Is the CCSD density matrix that of any state? HPCNH with C–P at 2 Å, (6e, 6o)

The model geometry is C1, with these bond lengths in Å: C–N 1.21; C–P 1.68; N–H1 1.02; P–H2 1.38. Angles: N–C–P 180°, H1–N–C 125°, H2–P–C 94°. Dihedral: H1–N–P–H2 −93°. From there C–P is set to 2 Å, the pieces moving rigidly. H is the Coulomb Hamiltonian of 6 electrons in the 6 natural orbitals of a singlet CASSCF/cc-pVDZ solution, with 12 inner orbitals kept full. This finite model is defined by its integrals in double precision, and its lower bounds say nothing about the continuum.

Orbitals (main atomic weights):
1: σ(C–P); C 2s 40%, P 3p 35%
2: π(C–N); N 2p 65%, C 2p 25%
3: π(C–N); N 2p 62%, C 2p 38%
4: π*(C–N); C 2p 59%, N 2p 37%
5: π*(C–N, C–P); C 2p 59%, N 2p 19%
6: σ*(C–P); P 3p 52%, C 2s 19%, non-valence 17%

The determinant Φ with occupations |222000⟩ lies at −434.1296 hartree. E is H's lowest singlet eigenvalue, in millihartree (mEh) from there, and −E will be called the correlation energy. Which positivity conditions do the CCSD moments break, and does that take the CCSD energy below E?

Energy bounds are rounded outwards (lower ones down, upper ones up), and the Hartree–Fock, MP2, CCSD and CCSD(T) energies towards E. The bounds' gaps, and the percentages that follow, come from the printed numbers.

⟨H⟩ is linear in the one- and two-electron density matrices (the moments), so its minimum under conditions that every state obeys is a lower bound, here certified in interval arithmetic. The minimizing moments are called the optimum. With annihilators a, occupations n = a†a and their total N, ⟨B†B⟩ ≥ 0 for any linear combination B of monomials aa (D), a†a† (Q) or a†a (G). For aaa (T1) or a†aa (T2), the three-electron terms cancel in ⟨B†B + BB†⟩ ≥ 0. The moments are spin-invariant, and obey the sum rules ⟨X(N − 6)⟩ = ⟨XS_z⟩ = 0 for X = 1 or a†a.

Full CI (175 singlet functions) gives a state Ψ with the leading weights |222000⟩ 0.934, |220200⟩ 0.019, |211110⟩ 0.017, |202020⟩ 0.0087, |022002⟩ 0.0041, |112011⟩ 0.0032. Ψ proves E ≤ −90.087 and is numerically exact, so a lower bound's gap to that is its own slack. MP2, CCSD (iterated from the CISD amplitudes) and CCSD(T) are floating-point values for the same H, on the restricted Hartree–Fock solution that Φ relaxes to. Its HOMO–LUMO gap is 0.79 hartree. In mEh from Φ, it lies at −0.676, MP2 at −72.752, CCSD at −88.403 and CCSD(T) at −89.569.

The CCSD moments are symmetrized matrix elements between its left (Λ) and right states. They obey the sum rules and give its energy, but since the two states differ, squares need not be positive. Like the optima, they are uncertified. In this selection, n with no arrow counts both spins, and S is an orbital's spin.
rounded mean of | Ψ | CCSD | DQG+T1+T2 | DQG
n₁ | 1.972 | 1.972 | 1.971 | 1.968
n₂ | 1.954 | 1.958 | 1.953 | 1.948
n₃ | 1.938 | 1.940 | 1.937 | 1.929
n₄ | 0.065 | 0.062 | 0.066 | 0.073
n₅ | 0.050 | 0.046 | 0.052 | 0.057
n₆ | 0.021 | 0.021 | 0.021 | 0.026
a†₄↑a†₄↓a₃↓a₃↑ | −0.137 | −0.137 | −0.138 | −0.144
a†₅↑a†₅↓a₂↓a₂↑ | −0.095 | −0.091 | −0.097 | −0.105
a†₆↑a†₆↓a₁↓a₁↑ | −0.066 | −0.066 | −0.066 | −0.073
S₃·S₄ | −0.013 | −0.012 | −0.013 | −0.012
S₂·S₅ | −0.012 | −0.011 | −0.011 | −0.012

An eigenvalue is the least value of a condition's mean square over B with coefficients of norm 1. For the CCSD moments:
condition | eigenvalue | its operator B
D | −0.00015 | 0.70 a₅↓a₅↑ − 0.58 a₄↓a₄↑ − 0.25 a₆↓a₅↑ + 0.25 a₆↑a₅↓ + 0.19 a₆↓a₆↑ + …
Q | −0.00018 | 0.89 a†₃↑a†₃↓ − 0.40 a†₂↑a†₂↓ − 0.16 a†₁↑a†₁↓ + 0.11 a†₄↑a†₄↓ + …
G | −0.00016 | 0.72 a†₃↑a₄↓ + 0.62 a†₂↑a₅↓ + 0.26 a†₁↑a₆↓ − 0.12 a†₂↑a₆↓ + …
T1 | −0.00002 | 0.50 a₆↑a₁↓a₁↑ − 0.40 a₆↑a₂↑a₁↓ + 0.35 a₆↑a₂↓a₂↑ + 0.30 a₅↑a₁↓a₁↑ + 0.24 a₆↓a₂↑a₁↑ + …
T2 | −0.00014 | 0.45 n₄↓a₄↑ − 0.33 n₃↑a₄↑ − 0.32 a†₂↑a₅↑a₃↑ + 0.29 n₅↓a₄↑ + 0.29 n₆↓a₄↑ + …

CCSD violates D, for example on orbitals 2, 3 [π(C–N)], 4 [π*(C–N)] and 5 [π*(C–N, C–P)]. Take B₁ = a₃↑a₂↑ and B₂ = a₅↑a₄↑.
rounded mean of | Ψ | CCSD
B₁†B₁ = n₂↑n₃↑ | 0.94991 | 0.95176
B₂†B₂ = n₄↑n₅↑ | 0.00372 | 0.00230
B₁†B₂ = a†₂↑a†₃↑a₅↑a₄↑ | −0.05047 | −0.04730
In the last column the cross term's size exceeds the Cauchy–Schwarz limit √(0.95176×0.00230) = 0.04679. For B = B₁ + 19B₂, ⟨B†B⟩ = 0.95176 + 361×0.00230 − 38×0.04730 = −0.01534, against 0.37497 in Ψ.

CCSD violates Q, for example on orbitals 2, 3 [π(C–N)] and 4 [π*(C–N)]. Take B₁ = a†₄↑a†₄↓, B₂ = a†₃↑a†₃↓ and B₃ = a†₂↑a†₂↓.
rounded mean of | Ψ | CCSD
B₁†B₁ = (1−n₄↑)(1−n₄↓) = 1 − n₄↑ − n₄↓ + n₄↑n₄↓ | 0.95682 | 0.95873
B₂†B₂ = (1−n₃↑)(1−n₃↓) = 1 − n₃↑ − n₃↓ + n₃↑n₃↓ | 0.02036 | 0.01969
B₃†B₃ = (1−n₂↑)(1−n₂↓) = 1 − n₂↑ − n₂↓ + n₂↑n₂↓ | 0.01177 | 0.01042
B₁†B₂ = a₄↓a₄↑a†₃↑a†₃↓ = a†₃↑a†₃↓a₄↓a₄↑ | −0.13742 | −0.13727
B₁†B₃ = a₄↓a₄↑a†₂↑a†₂↓ = a†₂↑a†₂↓a₄↓a₄↑ | −0.02222 | −0.02228
B₂†B₃ = a₃↓a₃↑a†₂↑a†₂↓ = a†₂↑a†₂↓a₃↓a₃↑ | 0.00441 | 0.00452
For B = B₁ + 7B₂ − B₃, the last column gives ⟨B†B⟩ = 0.95873 + 49×0.01969 + 0.01042 − 14×0.13727 + 2×0.02228 − 14×0.00452 = −0.00654, against 0.02505 in Ψ.

CCSD violates G, for example on orbitals 2, 3 [π(C–N)], 4 [π*(C–N)] and 5 [π*(C–N, C–P)]. Take B₁ = a†₄↑a₂↓, B₂ = a†₅↑a₃↓ and B₃ = a†₃↑a₅↓.
rounded mean of | Ψ | CCSD
B₁†B₁ = n₂↓(1−n₄↑) = n₂↓ − n₂↓n₄↑ | 0.95209 | 0.95406
B₂†B₂ = n₃↓(1−n₅↑) = n₃↓ − n₃↓n₅↑ | 0.95080 | 0.95265
B₃†B₃ = (1−n₃↑)n₅↓ = n₅↓ − n₃↑n₅↓ | 0.00675 | 0.00541
B₁†B₂ = a†₂↓a₄↑a†₅↑a₃↓ = −a†₂↓a†₅↑a₄↑a₃↓ | −0.00253 | −0.00257
B₁†B₃ = a†₂↓a₄↑a†₃↑a₅↓ = a†₂↓a†₃↑a₅↓a₄↑ | −0.07393 | −0.07140
B₂†B₃ = a†₃↓a₅↑a†₃↑a₅↓ = −a†₃↑a†₃↓a₅↓a₅↑ | 0.01170 | 0.01201
For B = 5B₁ − B₂ + 63B₃, the last column gives ⟨B†B⟩ = 25×0.95406 + 0.95265 + 3969×0.00541 + 10×0.00257 − 630×0.07140 − 126×0.01201 = −0.19312, against 3.51900 in Ψ.

The lower bounds L are:
conditions | L | gap over −E | seconds
DQ | −351.840 | 291% | 0.2
DQG | −97.163 | 7.9% | 0.3
DQG+T1 | −92.474 | 2.6% | 0.4
DQG+T1+T2 | −90.686 | 0.66% | 1.7
Each comes with an identity ⟨H⟩ − L = a sum of squares, which holds for any moments that obey the sum rules. Split by condition, the certificates found give, in mEh:
certificate | moments | D | Q | G | T1 | T2 | rounding | ⟨H⟩ − L
DQ | Ψ | 142.323 | 119.430 | – | – | – | 0.000 | 261.753
DQ | CCSD | 140.155 | 123.282 | – | – | – | 0.000 | 263.437
DQG | Ψ | 0.733 | 0.657 | 5.686 | – | – | 0.000 | 7.076
DQG | CCSD | 0.752 | 0.625 | 7.384 | – | – | −0.001 | 8.760
DQG+T1 | Ψ | 0.031 | 0.082 | 1.719 | 0.555 | – | 0.000 | 2.387
DQG+T1 | CCSD | 0.048 | 0.048 | 3.387 | 0.588 | – | 0.000 | 4.071
DQG+T1+T2 | Ψ | 0.002 | 0.001 | 0.311 | 0.004 | 0.282 | −0.001 | 0.599
DQG+T1+T2 | CCSD | 0.008 | 0.001 | 0.895 | 0.006 | 1.373 | 0.000 | 2.283

CCSD is at least 1.684 mEh above E (about 1.9% of −E), although no state has its moments. CCSD(T) is at least 0.518 mEh above E (about 0.57% of −E). MP2 is at least 17.335 mEh above E (about 19% of −E).